From D towards DQG, one inequality at a time: CHNO₃ (SMILES O=C[N+](=O)[O-]) with its O1–C–N–O2 dihedral at 90°, (6e, 5o)

The model geometry is planar Cs, with these bond lengths in Å: C–O1 1.18; C–N 1.53; N–O2 1.21; N–O3 1.20; C–H 1.10. Angles: O1–C–N 121°, O2–N–C 115°, O3–N–C 117°, H–C–N 110°. Dihedral: O1–C–N–O2 180°. From there the two halves turn rigidly about C–N, until the dihedral O1–C–N–O2 is 90°. H is the Coulomb Hamiltonian of 6 electrons in the 5 natural orbitals of a singlet CASSCF/6-31G solution, with 16 inner orbitals kept full. This finite model is defined by its integrals in double precision, and its lower bounds say nothing about the continuum.

Orbitals (main atomic weights):
1: π(N–O); N 2p 61%, O3 2p 20%
2: π(C–O1); O1 2p 60%, C 2p 40%
3: nonbonding; O2 2p 50%, O3 2p 50%
4: π*(N–O); N 2p 37%, O3 2p 30%, O2 2p 29%
5: π*(C–O1); C 2p 59%, O1 2p 40%

The determinant Φ with occupations |22200⟩ lies at −317.1300 hartree. E is H's lowest singlet eigenvalue, in millihartree (mEh) from there, and −E will be called the correlation energy. Starting from the D lower bound, how much does each short violated inequality of type Q or G buy?

Energy bounds are rounded outwards (lower ones down, upper ones up). The gaps and percentages that follow come from the printed numbers.

⟨H⟩ is linear in the one- and two-electron density matrices (the moments), so its minimum under conditions that every state obeys is a lower bound, here certified in interval arithmetic. The minimizing moments are called the optimum. With annihilators a, occupations n = a†a and their total N, ⟨B†B⟩ ≥ 0 for any linear combination B of monomials aa (D), a†a† (Q) or a†a (G). The moments are spin-invariant, and obey the sum rules ⟨X(N − 6)⟩ = ⟨XS_z⟩ = 0 for X = 1 or a†a.

Full CI (50 singlet functions) gives a state Ψ with the leading weights |22200⟩ 0.876, |22020⟩ 0.072, |20202⟩ 0.042, |02220⟩ 0.0056, |20022⟩ 0.0034, |00222⟩ 0.00028 and occupations 1.988, 1.908, 1.849, 0.162, 0.092. Ψ proves E ≤ −108.5258 and is numerically exact, so a lower bound's gap to that is its own slack. D gives E ≥ −1830.5, a gap of 1587% of the correlation energy, and DQG gives E ≥ −108.6830 (0.14%, in 0.08 s). Each step below finds a few monomials that expose a violation in the last optimum, imposes the condition on all their combinations (a small block of its matrix), and minimizes again. Progress is given as a share of the way from D to DQG. Moments are uncertified, and those of the D optimum include the occupations 2.967, 2.731, 0.001, 0.032, 0.269.

Step 1. The optimum violates G on orbitals 1 [π(N–O)] and 2 [π(C–O1)]. For B = a†₁↑a₂↓, B†B = (1−n₁↑)n₂↓ = n₂↓ − n₁↑n₂↓ has the mean 0.006 in Ψ, but −2.682 in that optimum. Then E ≥ −1398.4, up by 432.1, and 25% of the way.

Step 2. The optimum violates G on orbitals 2 [π(C–O1)] and 3 [nonbonding]. For B = a†₂↑a₃↓, B†B = (1−n₂↑)n₃↓ = n₃↓ − n₂↑n₃↓ has the mean 0.043 in Ψ, but −1.747 in that optimum. Then E ≥ −1173.2, up by 225.2, and 38% of the way.

Step 3. The optimum violates G on orbitals 1 [π(N–O)] and 3 [nonbonding]. Take B₁ = a†₁↑a₃↑ and B₂ = a†₃↓a₁↓.
rounded mean of | Ψ | after step 2
B₁†B₁ = (1−n₁↑)n₃↑ = n₃↑ − n₁↑n₃↑ | 0.006 | −0.138
B₂†B₂ = n₁↓(1−n₃↓) = n₁↓ − n₁↓n₃↓ | 0.075 | −0.176
B₁†B₂ = a†₃↑a₁↑a†₃↓a₁↓ = a†₃↑a†₃↓a₁↓a₁↑ | 0.021 | −1.236
The last column's −0.176 for B₂ is already impossible, and the cross term makes it worse. For B = B₁ + B₂, ⟨B†B⟩ = −0.138 − 0.176 − 2×1.236 = −2.786, against 0.123 in Ψ. Then E ≥ −1095.5, up by 77.7, and 43% of the way.

Step 4. The optimum violates Q on orbital 2 [π(C–O1)]. For B = a†₂↑a†₂↓, B†B = (1−n₂↑)(1−n₂↓) = 1 − n₂↑ − n₂↓ + n₂↑n₂↓ has the mean 0.046 in Ψ, but −1.271 in that optimum. Then E ≥ −1000.3, up by 95.2, and 48% of the way.

Step 5. The optimum violates G on orbitals 1 [π(N–O)] and 5 [π*(C–O1)]. For B = a†₁↑a₅↓, B†B = (1−n₁↑)n₅↓ = n₅↓ − n₁↑n₅↓ has the rounded mean 0.000 in Ψ, but −0.743 in that optimum. Then E ≥ −942.7, up by 57.6, and 52% of the way.

Step 6. The optimum violates G on orbitals 2 [π(C–O1)], 3 [nonbonding] and 5 [π*(C–O1)]. Take B₁ = a†₂↑a₃↓ and B₂ = a†₅↑a₃↓.
rounded mean of | Ψ | after step 5
B₁†B₁ = (1−n₂↑)n₃↓ = n₃↓ − n₂↑n₃↓ | 0.043 | 0.000
B₂†B₂ = n₃↓(1−n₅↑) = n₃↓ − n₃↓n₅↑ | 0.882 | −0.291
B₁†B₂ = −n₃↓a†₅↑a₂↑ | −0.001 | 1.100
The last column's −0.291 for B₂ is already impossible, and the cross term makes it worse. For B = B₁ − B₂, ⟨B†B⟩ = 0.000 − 0.291 − 2×1.100 = −2.491, against 0.927 in Ψ. Then E ≥ −850.9, up by 91.8, and 57% of the way.

Step 7. The optimum violates Q on orbitals 1 [π(N–O)] and 3 [nonbonding]. For B = a†₁↑a†₃↓, B†B = (1−n₁↑)(1−n₃↓) = 1 − n₁↑ − n₃↓ + n₁↑n₃↓ has the rounded mean 0.000 in Ψ, but −0.490 in that optimum. Then E ≥ −798.8, up by 52.1, and 60% of the way.

Step 8. The optimum violates Q on orbitals 1 [π(N–O)] and 3 [nonbonding]. Take B₁ = a†₁↑a†₃↓ and B₂ = a†₁↑a†₁↓.
rounded mean of | Ψ | after step 7
B₁†B₁ = (1−n₁↑)(1−n₃↓) = 1 − n₁↑ − n₃↓ + n₁↑n₃↓ | 0.000 | 0.000
B₂†B₂ = (1−n₁↑)(1−n₁↓) = 1 − n₁↑ − n₁↓ + n₁↑n₁↓ | 0.006 | −0.054
B₁†B₂ = −(1 − n₁↑)a†₁↓a₃↓ | 0.000 | 0.711
The last column's −0.054 for B₂ is already impossible, and the cross term makes it worse. For B = B₁ − B₂, ⟨B†B⟩ = 0.000 − 0.054 − 2×0.711 = −1.476, against 0.006 in Ψ. Then E ≥ −793.9, up by 4.9, and 60% of the way.

Step 9. The optimum violates Q on orbitals 1 [π(N–O)], 3 [nonbonding] and 4 [π*(N–O)]. Take B₁ = a†₃↑a†₄↓ and B₂ = a†₁↑a†₃↓.
rounded mean of | Ψ | after step 8
B₁†B₁ = (1−n₃↑)(1−n₄↓) = 1 − n₃↑ − n₄↓ + n₃↑n₄↓ | 0.000 | 0.131
B₂†B₂ = (1−n₁↑)(1−n₃↓) = 1 − n₁↑ − n₃↓ + n₁↑n₃↓ | 0.000 | 0.000
B₁†B₂ = a₄↓a₃↑a†₁↑a†₃↓ = a†₁↑a†₃↓a₄↓a₃↑ | 0.000 | −0.546
In the last column B₂ has a mean square of about zero, which by Cauchy–Schwarz leaves no room for such a cross term. For B = B₁ + B₂, ⟨B†B⟩ = 0.131 + 0.000 − 2×0.546 = −0.961, against 0.000 in Ψ. Then E ≥ −723.1, up by 70.8, and 64% of the way.

Step 10. The optimum violates G on orbitals 1 [π(N–O)], 2 [π(C–O1)] and 4 [π*(N–O)]. Take B₁ = a†₄↑a₂↓ and B₂ = a†₁↑a₂↓.
rounded mean of | Ψ | after step 9
B₁†B₁ = n₂↓(1−n₄↑) = n₂↓ − n₂↓n₄↑ | 0.876 | 0.349
B₂†B₂ = (1−n₁↑)n₂↓ = n₂↓ − n₁↑n₂↓ | 0.006 | 0.000
B₁†B₂ = −n₂↓a†₁↑a₄↑ | 0.000 | −0.745
In the last column B₂ has a mean square of about zero, which by Cauchy–Schwarz leaves no room for such a cross term. For B = B₁ + B₂, ⟨B†B⟩ = 0.349 + 0.000 − 2×0.745 = −1.141, against 0.882 in Ψ. Then E ≥ −677.5, up by 45.6, and 67% of the way.

Some later steps, taken in the same way:
step | type | the block's lowest eigenvalue | E ≥ | of the way | gap over −E
15 | G | −0.42 | −569.3 | 73% | 425%
20 | Q | −0.30 | −418.3 | 82% | 285%
30 | G | −0.35 | −328.6 | 87% | 203%
40 | G | −0.12 | −243.0 | 92% | 124%

At step 10, withdrawing the block of step 1, 2, 3, 4, 5, 6, 7, 8, 9 or 10 would cost under 0.1, under 0.1, 96.1, 146.0, 32.2, 17.9, under 0.1, 4.9, 106.7 or 45.6 mEh. After step 40, the whole matrices still have an eigenvalue of −0.40 in Q and −0.68 in G.